Bottom of the lowest band, from local energies, in a one-dimensional lattice without a centre of inversion

A particle in the infinite continuum has H = −∇² + V, where

V = 2 C₁ + 2 C₂
C₁ = sin 2x
C₂ = cos 3x

Here x is the position times the lattice's wave number b, and energies are in units of ħ²b²/2m. Bound the least energy E₀, which is measured from V's mean.

Bounds are rounded outwards (lower ones down, upper ones up). Percentages come from the printed numbers.

Term by term V ≥ −(2×1 + 2×1) = −4, and subdividing the cell proves V ≥ v = −3.82. To improve on E₀ ≥ −3.82, write H = (∇ + ∇S)†·(∇ + ∇S) + ε, with S real and periodic. Here ε = V + ∇²S − |∇S|² is the local energy of exp(−S). The first term is nonnegative and annihilates exp(−S), so min ε ≤ E₀ ≤ max ε (Barta).

Build S from C₁ and C₂. Each symmetrized wave C below has −∇²C = tC, so its coefficient in ∇Cᵢ·∇Cⱼ is that in CᵢCⱼ times (tᵢ + tⱼ − t)/2.

wave | t | size at most
C₁ | 4 | 1
C₂ | 9 | 1
C₃ = sin x | 1 | 1
C₄ = cos 4x | 16 | 1
C₅ = sin 5x | 25 | 1
C₆ = cos 6x | 36 | 1

C₁² = 1/2 − (1/2) C₄, so |∇C₁|² = 2 + 2 C₄
C₁C₂ = −(1/2) C₃ + (1/2) C₅, so ∇C₁·∇C₂ = −3 C₃ − 3 C₅
C₂² = 1/2 + (1/2) C₆, so |∇C₂|² = 9/2 − (9/2) C₆

For S = s₁C₁ + s₂C₂, ε has mean −2 s₁² − 4.5 s₂², and its terms include C₁ times 2 − 4 s₁ and C₂ times 2 − 9 s₂.

The coefficients 0.5 and 2/9 would make ∇²S cancel V. Tuned for a term-by-term estimate, S = 0.17 C₁ + 0.22 C₂ gives
ε = −0.2756 + 1.32 C₁ + 0.02 C₂ + 0.2244 C₃ − 0.0578 C₄ + 0.2244 C₅ + 0.2178 C₆.
The waves add up to at most 2.0644 in size, so E₀ ≥ −2.340.

Tuned for the true minimum, S = 0.27 C₁ + 0.18 C₂ gives
ε = −0.2916 + 0.92 C₁ + 0.38 C₂ + 0.2916 C₃ − 0.1458 C₄ + 0.2916 C₅ + 0.1458 C₆.
Subdivision proves −1.467 ≤ ε ≤ 1.24 everywhere.

Since min ε is concave in S, it can be maximized numerically, and then proved by subdivision. The listed waves join S in order of their terms' sizes in the last ε above. The shortfall is measured from the upper end of −0.8802 ≤ E₀ ≤ −0.8801, which Ritz's method and a Schur complement give in 53 fully symmetric functions (the ground state is positive, so it has that symmetry).

waves in S | rounded coefficients of C₁, C₂ | E₀ ≥ | relative shortfall | time
C₁ and C₂ | 0.27, 0.18 | −1.464 | 66% | 19 ms
+ C₃, C₅ | 0.42, 0.16 | −1.067 | 21% | 20 ms
+ C₄, C₆ | 0.48, 0.13 | −1.030 | 17% | 30 ms
+ 6 more from the previous row's ε | 0.51, 0.15 | −0.963 | 9.4% | 41 ms
+ 12 more from the previous row's ε | 0.53, 0.15 | −0.947 | 7.6% | 48 ms

Add one wave to C₁ and C₂ and optimize again. C₃ with a rounded coefficient of 0.38 gives E₀ ≥ −1.247 (removing 37% of the shortfall), C₄ with −0.027 gives −1.322 (24%), C₅ with 0.022 gives −1.220 (42%) and C₆ with 0.0080 gives −1.338 (22%).

Second-order perturbation theory gives −2²×(1/2)/4 − 2²×(1/2)/9 ≈ −0.7222, which is provably too high, by about 18% of |E₀|.